Proving the ground-state spin of a dimer of corner-sharing t₂g ions with nine electrons as the crystal field varies

The cluster has six orbitals and nine electrons, with model parameters in eV:
- ions A and B: orbitals xz, yz and xy at ε = 0, with yz and xy raised by 0.5; U = 3, J = 0.7
Each atom has Σ εᵢnᵢ + U Σ nᵢ↑nᵢ↓, plus Kanamori's (U − 5J/2)nᵢnⱼ − 2J Sᵢ·Sⱼ + J(c†ᵢ↑c†ᵢ↓cⱼ↓cⱼ↑ + h.c.) for each pair of its orbitals. The hopping −t Σσ (c†ᵢσ cⱼσ + h.c.) has t = 0.1 for A(xz)–B(xz) and A(yz)–B(yz).

Let H(λ) be this Hamiltonian with λ eV added to the levels of A(xy) and B(xy). E(S) is the finite model's lowest energy with nine electrons and total spin S. Which spin is lowest at each point of 1.5 ≤ λ ≤ 4?

Lower bounds are rounded down (after a tiny safety margin that can shift even round values), intervals where the spin is proved are rounded inwards, and those that contain a crossing outwards. Percentages come from the printed intervals.

Values on a grid prove nothing in between, but each E is a minimum of functions linear in λ, and so is concave. It therefore lies above the chord through any two lower bounds, between their points, and below the straight line ⟨H(λ)⟩ of any one trial state, whose slope is that state's occupation of the raised orbitals. The lower bounds below come from verified Cholesky factorizations (the numbers of multiplets are 70 for S = 1/2 and 20 for S = 3/2; 0.05 s in all), and the lines from the lowest state at each point, rounded upwards.

λ | E(1/2) ≥ | line above E(1/2) | E(3/2) ≥ | line above E(3/2)
1.5 | 30.3450 | 27.3451 + 2.0001λ | 30.2999 | 27.3001 + 2.0001λ
1.8 | 30.9450 | 27.3451 + 2.0001λ | 30.8999 | 27.3001 + 2.0001λ
2 | 31.3155 | 29.179 + 1.0684λ | 31.2999 | 27.3001 + 2.0001λ
4 | 33.3942 | 29.3038 + 1.0227λ | 35.2999 | 27.3001 + 2.0001λ

Between λ = 2 and 4, the chord under E(1/2) minus the line 27.3001 + 2.0001λ above E(3/2) goes from 0.0152 to −1.9063, which gives S = 3/2 from 2 up to 2.0158. Between λ = 4 and 2, the chord under E(3/2) minus the line 29.3038 + 1.0227λ above E(1/2) goes from 1.9053 to −0.0493, which gives S = 1/2 from 4 down to 2.051. The points were chosen one at a time, each near the middle of a long stretch that was still open. Using every interval's chords and the lines from its two ends, they decide this much:

point added | proved | share of the range left open
1.5 and 4 | S = 3/2 on (1.5, 1.55); S = 1/2 on (2.06, 4) | 20%
1.8 | S = 3/2 on (1.5, 1.85); S = 1/2 on (2.06, 4) | 8.4%
2 | S = 3/2 on (1.5, 2.0158); S = 1/2 on (2.0171, 4) | 0.052%

The quartet and the doublet cross somewhere in 2.0158 ≤ λ ≤ 2.0171. At λ = 2 their lines' slopes are 2.0001 and 1.0684, so raising λ favours the doublet.